74 electrons with spin and two valleys in a two-dimensional parabolic dot

N = 74 electrons with spin and two valleys have H = Σ½(pᵢ² + rᵢ²) + ΣV(rᵢⱼ) on ℝ², in oscillator units, with V = 0.5/r for each of 2701 pair distances r. E is the ground-state energy.

Bounds are rounded outwards (lower ones down, upper ones up), and the constants in the Onsager bound in the safe direction. Gaps come from the printed numbers.

Filling shells gives 4 × 1 + 8 × 2 + 12 × 3 + 16 × 4 + 20 × 5 + 14 × 6 = 304 for V = 0, of which 303 is internal. Keeping fractions x of the internal kinetic energy and y of the trap leaves 303√(xy).

Tangent: convexity in r² gives 1/r ≥ 3/(2 × 3.8) − r²/(2 × 3.8³). Over 2701 pairs that uses 74 × 0.5/3.8³ = 0.67430 of the trap, so E ≥ 1 + 303√0.32570 + 2025.75/3.8, at least 707.01.

Pairs: give them 0.1 of the kinetic energy and 0.71 of the trap, as 0.2p²/74 + 0.71r²/148 + 0.5/r each. Its levels are certified to be at least 0.2070 if even and 0.2072 if odd, and the Young diagram [4¹⁸,2] allows the most even pairs, (2701 − 539)/2 = 1081. So E ≥ 1 + 303√(0.9 × 0.29) + 1081 × 0.2070 + 1620 × 0.2072 ≥ 715.22. Giving them everything, as Hall and Post do, yields 675.70.

Onsager: centre a countercharge 74 on the centre of mass, ρ = 0, with surface density ∝ √(4.9² − ρ²). In the plane its potential is at least 55.5π(1 − ρ²/48.02)/4.9, and its self-energy is 1642.8π/4.9. Spreading each electron on a sphere of radius 4.9/√222 costs at most √222/4.9. As field energy is positive, ΣV + 0.741011 × ½Σρᵢ² ≥ 0.5 × (1579.9005 − 225.0154) up to rounding, so E ≥ 1 + 303√0.258989 + 677.4425, at least 832.64.

From above, average the C(24, 14) determinants of least quanta at internal frequency Ω. By relative quanta q, with 1/r in units of √(πΩ/2):
q | pairs | ⟨1/r⟩ | product
0 | 249.035 | 1 | 249.035
1 | 545.575 | 1/2 | 272.788
2 | 347.053 | 1/2 | 173.527
3 | 530.662 | 3/8 | 198.998
4 | 270.848 | 3/8 | 101.568
5 | 350.732 | 5/16 | 109.604
6 | 151.177 | 5/16 | 47.243
7 | 160.662 | 35/128 | 43.931
8 | 53.076 | 35/128 | 14.513
9 | 36.825 | 63/256 | 9.062
10 | 5.355 | 63/256 | 1.318
The sum is 1221.587, so the energy is 1 + 151.5(Ω + 1/Ω) + 765.516√Ω, and Ω = 0.46 gives E ≤ 919.24.

Relative to the shift 919.24 − 304, the gaps are 34% for the tangent, 33% for pairs and 14% for Onsager, so 832.64 ≤ E ≤ 919.24.

For other N:
N | free | tangent point | tangent bound | radius | Onsager | Ω | upper
37 | 108 | 3.1 | 228.00 | 4 | 254.62 | 0.51 | 291.74
73 | 298 | 3.8 | 691.53 | 4.85 | 813.65 | 0.46 | 898.84
75 | 310 | 3.8 | 722.56 | 4.9 | 851.83 | 0.46 | 939.80
148 | 852 | 4.7 | 2192.94 | 6 | 2695.27 | 0.42 | 2894.76